Two-sided bounds on the four lowest S levels of charges −1, −1/2, +2 with masses 1, 2, ∞

Particles 1, 2 and 3 have charges −1, −1/2, +2 and masses 1, 2, ∞, and move in continuous space. With ħ = 1,
H = p₁²/2 + p₂²/4 − 2/r₁ − 1/r₂ + 0.5/r₁₂,
where r₁ and r₂ are measured from particle 3.
The S sector has L = 0 and even parity. Its continuum starts at E∞ = −2, the 1s energy of the pair (1, 3). Enclose its lowest levels E₁ ≤ E₂ ≤ E₃ ≤ E₄, relative to the binding energies Bₖ = E∞ − Eₖ.

Bounds and the final ranges are rounded outwards (lower ends down, upper ends up). Gaps, shortfalls and percentages in the text come from the printed numbers, unless stated otherwise.

Dropping the repulsion. Removing the positive term 0.5/r₁₂ lowers every level and leaves the hydrogenic energies −2/n₁² − 1/n₂², of which those with both particles above 1s lie in the continuum. So E₁ ≥ −3.00000 (1s1s), E₂ ≥ −2.25000 (1s2s), E₃ ≥ −2.11112 (1s3s), E₄ ≥ −2.06250 (1s4s) and E₅ ≥ −2.04000 (1s5s). Particle 1's orbital is named first. The radial functions begin 1s ∝ exp(−2r₁), 1s ∝ exp(−2r₂), 2s ∝ (1 − r₂) exp(−r₂), 3s ∝ (1 − (4/3)r₂ + (8/27)r₂²) exp(−(2/3)r₂) and 4s ∝ (1 − 1.5r₂ + 0.5r₂² − (1/24)r₂³) exp(−0.5r₂).

Bazley's projection. Part of the repulsion can be put back: summed over the lowest j of these states, Cauchy–Schwarz gives 1/r₁₂ ≥ Σ |m⟩(D⁻¹)ₘₙ⟨n| with Dₘₙ = ⟨m|r₁₂|n⟩. For 1s1s, 1s2s, 1s3s and 1s4s,
D ≈ [1.09, −0.225, −0.0948, −0.0567; −0.225, 3.11, −0.899, −0.378; −0.0948, −0.899, 6.80, −1.88; −0.0567, −0.378, −1.88, 12.0],
0.5D⁻¹ ≈ [0.468, 0.0383, 0.0131, 0.00547; 0.0383, 0.172, 0.0260, 0.00968; 0.0131, 0.0260, 0.0809, 0.0136; 0.00547, 0.00968, 0.0136, 0.0441],
whose diagonal keeps 75%, 82%, 81% and 77% of their mean repulsions 0.625, 0.210, 0.0995 and 0.0576. Adding such a matrix, unrounded, to the j energies and diagonalizing gives the bounds below, for some of the j tried. States left out keep their energies, and are named in brackets where they set a bound.
j | up to | E₁ ≥ | E₂ ≥ | E₃ ≥ | E₄ ≥ | E₅ ≥
1 | 1s1s | −2.54286 | −2.25000 (1s2s) | −2.11112 (1s3s) | −2.06250 (1s4s) | −2.04000 (1s5s)
2 | 1s2s | −2.53844 | −2.11112 (1s3s) | −2.08419 | −2.06250 (1s4s) | −2.04000 (1s5s)
3 | 1s3s | −2.53743 | −2.08747 | −2.06250 (1s4s) | −2.04000 (1s5s) | −2.02778 (1s6s)
4 | 1s4s | −2.53703 | −2.08737 | −2.04000 (1s5s) | −2.03441 | −2.02778 (1s6s)
5 | 1s5s | −2.53683 | −2.08730 | −2.03441 | −2.02778 (1s6s) | −2.02041 (1s7s)
6 | 1s6s | −2.53672 | −2.08725 | −2.03441 | −2.02041 (1s7s) | −2.01829
7 | 1s7s | −2.53664 | −2.08722 | −2.03441 | −2.01829 | −2.01563 (1s8s)
8 | 1s8s | −2.53660 | −2.08720 | −2.03441 | −2.01829 | −2.01235 (1s9s)
9 | 1s9s | −2.53656 | −2.08719 | −2.03441 | −2.01829 | −2.01133
16 | 1s16s | −2.53648 | −2.08715 | −2.03440 | −2.01829 | −2.01133

Temple and Lehmann. Take the bound on E₅ as ρ = −2.01133. No level lies between E₄ and ρ, so (H − E₄)(H + 2.01133) ≥ 0. Any ψ with ⟨H⟩ < −2.01133 and variance σ² then gives E₄ ≥ ⟨H⟩ − σ²/(−2.01133 − ⟨H⟩). Temple's bound uses the fourth Rayleigh–Ritz function, and Lehmann's the function that maximizes the right-hand side, among
ψ = P(Ω) exp(−2r₁ − 0.19r₂) + P(Ω − 1) exp(−2.3r₁ − 2.3r₂),
where each P(n) is any polynomial of degree n in r₁, r₂, r₁₂ (absent for n < 0). For φ = exp(−2r₁ − 0.19r₂), with θᵢ the angle at particle i,
Hφ/φ ≈ −2.0090 − 0.905/r₂ + 0.5/r₁₂,
[H, r₁₂]φ/φ ≈ −1.5/r₁₂ + 2 cos θ₁ + 0.095 cos θ₂,
so a factor 1 + (1/3)r₁₂ cancels φ's pole at r₁₂ = 0. The table gives the Ritz upper bound, that function's variance, the two lower bounds, and the gap from Lehmann to Ritz.
Ω | terms | Ritz | σ² | Temple | Lehmann | gap/B₄ | seconds
1 | 5 | −0.030 | 1.51 | – | – | – | 0.01
2 | 14 | −2.0129 | 0.0311 | −22 | −2.028 | 0.87 | 0.01
3 | 30 | −2.01627 | 0.00366 | −2.76 | −2.0187 | 0.14 | 0.03
4 | 55 | −2.01711 | 9.66e-4 | −2.19 | −2.01806 | 0.055 | 0.09
5 | 91 | −2.01732 | 1.81e-4 | −2.048 | −2.01779 | 0.027 | 0.3
6 | 140 | −2.01736 | 2.52e-5 | −2.0216 | −2.01749 | 0.0075 | 1
7 | 204 | −2.017367 | 2.74e-6 | −2.01783 | −2.017394 | 0.0016 | 2
8 | 285 | −2.0173679 | 3.80e-7 | −2.017431 | −2.0173767 | 5.1e-4 | 5
Up to Ω = 1 the Ritz value exceeds −2.01133, so no lower bound is given. At Ω = 3, by the unrounded values, Lehmann gives up about 0.0010 in ⟨H⟩ to cut σ² from 0.00366 to 1.31e-5. Interval arithmetic certifies −2.0173767 ≤ E₄ ≤ −2.0173679, and the upper bound gives the scale B₄ ≈ 0.01737.

A certificate of 11 terms:
ψ = (1 − 1.17r₂ − 0.0294r₁₂ + 0.243r₂² + 0.0028r₁₂² − 0.0115r₂³ − 0.0000738r₁₂³) exp(−2r₁ − 0.19r₂) + (1.54 + 0.427r₁ + 0.774r₁₂ + 0.364r₁r₁₂) exp(−2.3r₁ − 2.3r₂)
has ⟨H⟩ ≈ −2.01532 and σ² ≈ 1.48e-5. Subtracting 1.48e-5/0.00399 gives E₄ ≥ −2.0191, which is 0.10 B₄ short of the upper bound. Refitting without each term in turn, with unrounded coefficients, multiplies the shortfall by 2.8, 3.4, 1.2, 4.5, 1.2, 6.4, 1.1, 1.6, 1.2, 1.7, 1.1. With so few terms the bound is still weaker than Bazley's −2.01829.

Uncertified moments of three trial functions for E₄, where a cusp is the mean logarithmic slope of ψ at contact:
function | Ritz, Ω = 3 | Lehmann, Ω = 3 | Ritz, Ω = 8
⟨r₁⟩ | 0.7503 | 0.7500 | 0.7504
⟨r₂⟩ | 25.31 | 30.87 | 21.61
⟨r₁₂⟩ | 25.32 | 30.88 | 21.62
⟨1/r₁₂⟩ | 0.06135 | 0.03541 | 0.06442
cusp in r₁ (Kato's value: −2) | −2.002 | −2.000 | −2.000
cusp in r₂ (Kato's value: −2) | −2.810 | −2.023 | −1.988
cusp in r₁₂ (Kato's value: 1/3) | 0.286 | 0.311 | 0.328

Level 3. The lower bound on E₄, rounded down, now serves as ρ = −2.0174, with
ψ = P(Ω) exp(−2r₁ − 0.26r₂) + P(Ω − 1) exp(−2.3r₁ − 2.3r₂). Its first term has Hφ/φ ≈ −2.0169 − 0.87/r₂ + 0.5/r₁₂.
Ω | terms | Ritz | σ² | Temple | Lehmann | gap/B₃ | seconds
1 | 5 | −1.935 | 0.809 | – | – | – | 0.01
2 | 14 | −2.0293 | 0.00611 | −2.55 | −2.0363 | 0.22 | 0.02
3 | 30 | −2.03164 | 0.00151 | −2.14 | −2.03234 | 0.022 | 0.04
4 | 55 | −2.03201 | 2.34e-4 | −2.049 | −2.03218 | 0.0053 | 0.1
5 | 91 | −2.032046 | 2.41e-5 | −2.0337 | −2.032113 | 0.0021 | 0.3
6 | 140 | −2.032049 | 3.30e-6 | −2.03228 | −2.032080 | 9.7e-4 | 1
7 | 204 | −2.0320495 | 5.41e-7 | −2.032087 | −2.032063 | 4.2e-4 | 2
8 | 285 | −2.0320495 | 2.47e-7 | −2.032067 | −2.0320563 | 2.1e-4 | 5
Up to Ω = 1 the Ritz value exceeds −2.0174, so no lower bound is given. At Ω = 2, by the unrounded values, Lehmann gives up about 8.7e-4 in ⟨H⟩ to cut σ² from 0.00611 to 8.61e-5. So −2.0320563 ≤ E₃ ≤ −2.0320495, and the upper bound gives the scale B₃ ≈ 0.03205.

A certificate of 10 terms:
ψ = (1 − 1.13r₂ + 0.359r₂² + 0.00179r₂r₁₂ − 0.0285r₂³ − 0.000222r₂²r₁₂) exp(−2r₁ − 0.26r₂) + (−0.909 − 0.963r₂ − 0.254r₁ − 0.337r₁r₂) exp(−2.3r₁ − 2.3r₂)
has ⟨H⟩ ≈ −2.022130 and σ² ≈ 4.88e-5. Subtracting 4.88e-5/0.00473 gives E₃ ≥ −2.03245, which is 0.012 B₃ short of the upper bound. Refitted without each term in turn, the shortfall grows by factors of 2.6, 4.0, 8.0, 1.1, 19, 1.2, 2.1, 1.6, 1.3, 1.3.

Where the slack in E₃ is. By quadrature, each range of the larger distance holds these shares of the Ritz function's probability and variance:
max(r₁, r₂) | probability at Ω = 5 | σ² at Ω = 2 | σ² at Ω = 5
below 0.2 | < 0.1% | 16.3% | 15.9%
0.2 to 2 | 1.2% | 78.6% | 72.7%
2 to 10 | 29.4% | 3.8% | 7.9%
10 to 30 | 69.4% | 1.3% | 1.5%
above 30 | < 0.1% | < 0.1% | 2.0%

Level 2. The lower bound on E₃, rounded down, now serves as ρ = −2.0321, with
ψ = P(Ω) exp(−2r₁ − 0.85r₂) + P(Ω − 1) exp(−2.3r₁ − 2.3r₂). Its first term has Hφ/φ ≈ −2.1806 − 0.575/r₂ + 0.5/r₁₂.
Ω | terms | Ritz | σ² | Temple | Lehmann | gap/B₂ | seconds
1 | 5 | −2.063 | 0.0494 | −3.7 | −2.41 | 4.4 | 0.01
2 | 14 | −2.0768 | 0.00545 | −2.20 | −2.111 | 0.44 | 0.02
3 | 30 | −2.0780 | 4.48e-4 | −2.0878 | −2.0803 | 0.029 | 0.05
4 | 55 | −2.078069 | 4.52e-5 | −2.07906 | −2.07835 | 0.0036 | 0.2
5 | 91 | −2.078072 | 5.49e-6 | −2.07820 | −2.078128 | 7.2e-4 | 0.4
6 | 140 | −2.078072 | 2.04e-6 | −2.078117 | −2.078094 | 2.8e-4 | 1
7 | 204 | −2.0780723 | 8.24e-7 | −2.078091 | −2.0780813 | 1.2e-4 | 2
8 | 285 | −2.07807237 | 4.36e-7 | −2.0780819 | −2.0780769 | 5.8e-5 | 5
At Ω = 2, by the unrounded values, Lehmann gives up about 1.9e-4 in ⟨H⟩ to cut σ² from 0.00545 to 0.00152. So −2.0780769 ≤ E₂ ≤ −2.07807237, and the upper bound gives the scale B₂ ≈ 0.07807.

A certificate of 9 terms:
ψ = (1 − 0.64r₂ − 0.047r₂³ + 0.015r₁r₂² − 0.015r₁r₂r₁₂) exp(−2r₁ − 0.85r₂) + (−0.43r₂ + 0.25r₁₂ − 0.25r₁r₂ + 0.2r₁r₁₂) exp(−2.3r₁ − 2.3r₂)
has ⟨H⟩ ≈ −2.0775 and σ² ≈ 9.68e-4. Subtracting 9.68e-4/0.0454 gives E₂ ≥ −2.099, which is 0.27 B₂ short of the upper bound. Refitted without each term in turn, the shortfall grows by factors of 3.8, 2.9, 8.6, 1.4, 1.4, 1.7, 2.1, 1.6, 1.5. With so few terms the bound is still weaker than Bazley's −2.08715.

Lehmann's bound on E₂ at Ω = 5, with other proved values of ρ, each rounded down, and its shortfall from the upper bound −2.07807237:
level that ρ bounds, and how | ρ | E₂ ≥ | shortfall/B₂
E₃, Bazley, j = 3 | −2.0625 | −2.078237 | 0.0021
E₃, Bazley, j = 16 | −2.0344 | −2.078131 | 7.5e-4
E₃, as above | −2.0321 | −2.078128 | 7.1e-4
Lehmann's method can also skip a level. Bazley gives E₄ ≥ −2.0183, and if (H − E)(H + 2.0183) is negative on a two-dimensional space, then two levels lie in between, so E₂ > E. At Ω = 5 that gives E₂ ≥ −2.078115, and cuts the shortfall from 7.1e-4 to 5.5e-4 B₂.

Level 1. The lower bound on E₂, rounded down, now serves as ρ = −2.079, with
ψ = P(Ω) exp(−2r₁ − 2.4r₂) + P(Ω − 1) exp(−2.9r₁ − 2r₂) + P(Ω − 1) exp(−4.1r₁ − 4.1r₂). Its first term has Hφ/φ ≈ −3.44 + 0.2/r₂ + 0.5/r₁₂.
Ω | terms | Ritz | σ² | Temple | Lehmann | gap/B₁ | seconds
0 | 1 | −2.279 | 0.667 | −5.7 | −5.7 | 7.9 | 0.01
1 | 6 | −2.416 | 0.123 | −2.79 | −2.511 | 0.22 | 0.01
2 | 18 | −2.4318 | 0.0225 | −2.496 | −2.4387 | 0.016 | 0.03
3 | 40 | −2.43320 | 0.00199 | −2.4389 | −2.43376 | 0.0013 | 0.09
4 | 75 | −2.433291 | 1.11e-4 | −2.43361 | −2.433345 | 1.2e-4 | 0.3
5 | 126 | −2.4332944 | 6.26e-6 | −2.433313 | −2.4333007 | 1.5e-5 | 0.8
6 | 196 | −2.43329458 | 9.08e-7 | −2.4332972 | −2.4332959 | 3.0e-6 | 2
7 | 288 | −2.433294588 | 3.10e-7 | −2.43329547 | −2.43329502 | 1.0e-6 | 5
At Ω = 1, by the unrounded values, Lehmann gives up about 0.0090 in ⟨H⟩ to cut σ² from 0.123 to 0.0338. So −2.43329502 ≤ E₁ ≤ −2.433294588, and the upper bound gives the scale B₁ ≈ 0.4333.

A certificate of 8 terms:
ψ = (r₂ + 2r₁ − 0.16r₁₂² + 0.99r₂³) exp(−2r₁ − 2.4r₂) + (2.8 + 0.62r₁₂ + 1.6r₁r₁₂) exp(−2.9r₁ − 2r₂) + (1.1r₁) exp(−4.1r₁ − 4.1r₂)
has ⟨H⟩ ≈ −2.4310 and σ² ≈ 0.0108. Subtracting 0.0108/0.352 gives E₁ ≥ −2.462, which is 0.066 B₁ short of the upper bound. Refitted without each term in turn, the shortfall grows by factors of 3.9, 13, 1.3, 2.0, 41, 4.3, 8.8, 1.6.

What mattered for E₁. With the space at Ω = 5 restricted in one way at a time, the unrounded bounds lie this far from the unrounded Ritz value at Ω = 7, in units of B₁:
restriction | terms | Ritz above | Lehmann below
full space | 126 | 2.8e-7 | 1.4e-5
without exp(−2.9r₁ − 2r₂) | 91 | 4.0e-6 | 2.5e-5
without exp(−4.1r₁ − 4.1r₂) | 91 | 8.5e-6 | 2.4e-4
no r₁₂ in P | 51 | 0.021 | 0.47
even powers of r₁₂ in P | 78 | 0.0014 | 0.23
P linear in r₁₂ | 86 | 3.0e-4 | 0.021
P quadratic in r₁₂ | 108 | 8.2e-6 | 9.6e-4
exact cusps for each exponential | 80 | 3.5e-6 | 4.2e-5

Bazley's slack. At j = 16, with an eigenvector of about 0.996 1s1s − 0.084 1s2s − 0.024 1s3s − 0.011 1s4s + …, the bound E₁ ≥ −2.53648 falls short of the best upper bound by 0.24 B₁. By the unrounded bounds, adding the single state 2s2s recovers 0.074% of the shortfall, 2p2p 1.2%, 2s3s 0.0093%, 2p3p 0.14%, 3s2s 0.0091% and 3p2p 0.13%. These gains needn't add, and these states together recover 2.1%.

What follows. Far out, particle 2 feels −0.5/r and has reduced mass 2, so B = 0.25/ν² defines an effective quantum number ν. The last 3 columns show how far each lower bound falls short of the best upper one, divided by that level's scale.
k | Bₖ | ν | no repulsion | Bazley | Lehmann
1 | 0.433294588 to 0.433295020 | 0.759 to 0.760 | 1.3 | 0.24 | 1.0e-6
2 | 0.07807237 to 0.07807690 | 1.789 to 1.790 | 2.2 | 0.12 | 5.8e-5
3 | 0.0320495 to 0.0320563 | 2.792 to 2.793 | 2.5 | 0.073 | 2.1e-4
4 | 0.0173679 to 0.0173767 | 3.793 to 3.794 | 2.6 | 0.053 | 5.1e-4